Replacing the long-range repulsion in an 11-dot piece of the triangular lattice by a short-range lower bound

The dots, with one orbital each, lie on a triangular grid:

 1   2           3
   4   5   6   7
         8   9  10
          11

The 17 nearest-neighbour bonds are 1–2, 4–5–6–7, 8–9–10, 1–4, 2–4, 2–5, 3–7, 5–8, 6–8, 6–9, 7–9, 7–10, 8–11 and 9–11. The Hamiltonian is H = −t Σ hᵢⱼ + U Σ nᵢ↑nᵢ↓ + Σ Vᵢⱼnᵢnⱼ, where hᵢⱼ = Σσ (c†ᵢσ cⱼσ + h.c.) hops along a bond. Here t = 1 and U = 8, so energies are in units of t. The last sum has each pair of dots once. At r spacings apart, Vᵢⱼ is 4/r rounded to 0.01.

E₀ is the lowest energy of this finite extended Hubbard model with four electrons. How much of the repulsion can a short-range model keep, while staying below it as an operator?

Bounds are rounded outwards (lower ones down, upper ones up), and the uniform repulsion W is rounded down. Errors come from the printed numbers.

Up to one-body terms the repulsion is ½Σᵢⱼ Vᵢⱼnᵢnⱼ, with Vᵢᵢ = U. Some of its rows are:
dot 1: 8.00, 4.00, 1.00, 4.00, 2.31, 1.51, 1.11, 1.51, 1.15, 0.92, 1.11
dot 2: 4.00, 8.00, 1.33, 4.00, 4.00, 2.31, 1.51, 2.00, 1.51, 1.15, 1.33
dot 3: 1.00, 1.33, 8.00, 1.11, 1.51, 2.31, 4.00, 1.51, 2.00, 2.31, 1.33
dot 4: 4.00, 4.00, 1.11, 8.00, 4.00, 2.00, 1.33, 2.31, 1.51, 1.11, 1.51
dot 5: 2.31, 4.00, 1.51, 4.00, 8.00, 4.00, 2.00, 4.00, 2.31, 1.51, 2.00
dot 6: 1.51, 2.31, 2.31, 2.00, 4.00, 8.00, 4.00, 4.00, 4.00, 2.31, 2.31

Put xᵢ = nᵢ − ρᵢ, with ρ = (0.6, 0.41, 0.49, 0.42, 0.31, 0.19, 0.35, 0.26, 0.38, 0.29, 0.3) rounded from the density of H's numerical ground state, so that Σxᵢ = 0; all eigenvalues below are on such neutral vectors. If V − W is positive semidefinite on them, dropping ½x·(V − W)x can only lower the energy. This is Onsager's argument, and it leaves the repulsion W and a one-body potential. The simpler model's ground state, tried in the full H, also gives an upper bound. A uniform on-site W can be as large as V's least eigenvalue, 2.492, whose charge pattern is (0.24, −0.25, −0.02, −0.27, 0.62, −0.41, 0.20, −0.24, 0.34, −0.21, 0.003). With W = 2.49, the dropped term's mean in H's numerical ground state is spread over V's eigenvectors as follows.

eigenvalue v | ⟨x²⟩ along it | ½(v − 2.49)⟨x²⟩
2.492 | 0.3256 | 0.0003
2.790 | 0.3179 | 0.048
3.016 | 0.3315 | 0.087
3.525 | 0.3403 | 0.176
4.000 | 0.3438 | 0.260
4.549 | 0.2945 | 0.303
5.606 | 0.2903 | 0.452
6.942 | 0.2068 | 0.460
9.137 | 0.1399 | 0.465
13.821 | 0.0719 | 0.407

A small semidefinite program then chooses, for each of three ranges, a W that is positive semidefinite on neutral vectors and makes that mean nearly least, and V − W ⪰ 0 is checked exactly after rounding. The longest-ranged W is not shown. The table has each entry where some W isn't 0.

dot or pair | V | W on-site | W up to one bond
1 | 8.00 | 2.98 | 6.07
2 | 8.00 | 3.75 | 5.99
3 | 8.00 | 4.98 | 5.70
4 | 8.00 | 3.82 | 5.18
5 | 8.00 | 0.97 | 4.60
6 | 8.00 | 2.52 | 3.96
7 | 8.00 | 2.00 | 5.12
8 | 8.00 | 2.77 | 4.63
9 | 8.00 | 2.12 | 5.00
10 | 8.00 | 4.20 | 4.71
11 | 8.00 | 3.84 | 5.70
1–2 | 4.00 | 0 | 2.25
1–4 | 4.00 | 0 | 1.81
2–4 | 4.00 | 0 | 1.80
2–5 | 4.00 | 0 | 1.54
3–7 | 4.00 | 0 | 1.60
4–5 | 4.00 | 0 | 1.09
5–6 | 4.00 | 0 | 1.13
5–8 | 4.00 | 0 | 0.98
6–7 | 4.00 | 0 | 1.09
6–8 | 4.00 | 0 | 0.80
6–9 | 4.00 | 0 | 1.00
7–9 | 4.00 | 0 | 1.25
7–10 | 4.00 | 0 | 1.25
8–9 | 4.00 | 0 | 1.24
8–11 | 4.00 | 0 | 1.69
9–10 | 4.00 | 0 | 1.30
9–11 | 4.00 | 0 | 1.63

Each interacting model's energy is certified by Cholesky factorization in every spin sector, in about 0.8 s. The best determinant found, which breaks spin symmetry with |n↑ − n↓| up to 0.77, gives 3.089, which is 0.574 above the last row's upper bound. Errors are measured from that bound, as shares of this correlation energy.

W | largest eigenvalue of V − W | dropped term's mean in H's state | Σ⟨nᵢ↑nᵢ↓⟩ in the simpler model | E₀ ≥ | E₀ ≤ | lower bound's error
none (Hartree) | 13.82 | 5.974 | 0.42 | −4.472 | 5.861 | 1217%
uniform on-site | 11.33 | 2.658 | 0.16 | −0.510 | 3.127 | 527%
on-site | 10.73 | 1.828 | 0.15 | 0.352 | 3.046 | 377%
up to one bond | 4.69 | 0.570 | 0.11 | 1.881 | 2.598 | 110%
up to two bonds | 0.94 | 0.130 | 0.13 | 2.382 | 2.517 | 23%
all of V | 0.00 | 0.000 | 0.12 | 2.514 | 2.515 | –

Cutting V off in the fluctuations x, while keeping the one-body potential, isn't safe. Taking U alone or U and the bonds' Vᵢⱼ as W leaves least eigenvalues of −5.51 and −5.75 in V − W, and gives energies of about 6.656 and 2.812, both above E₀.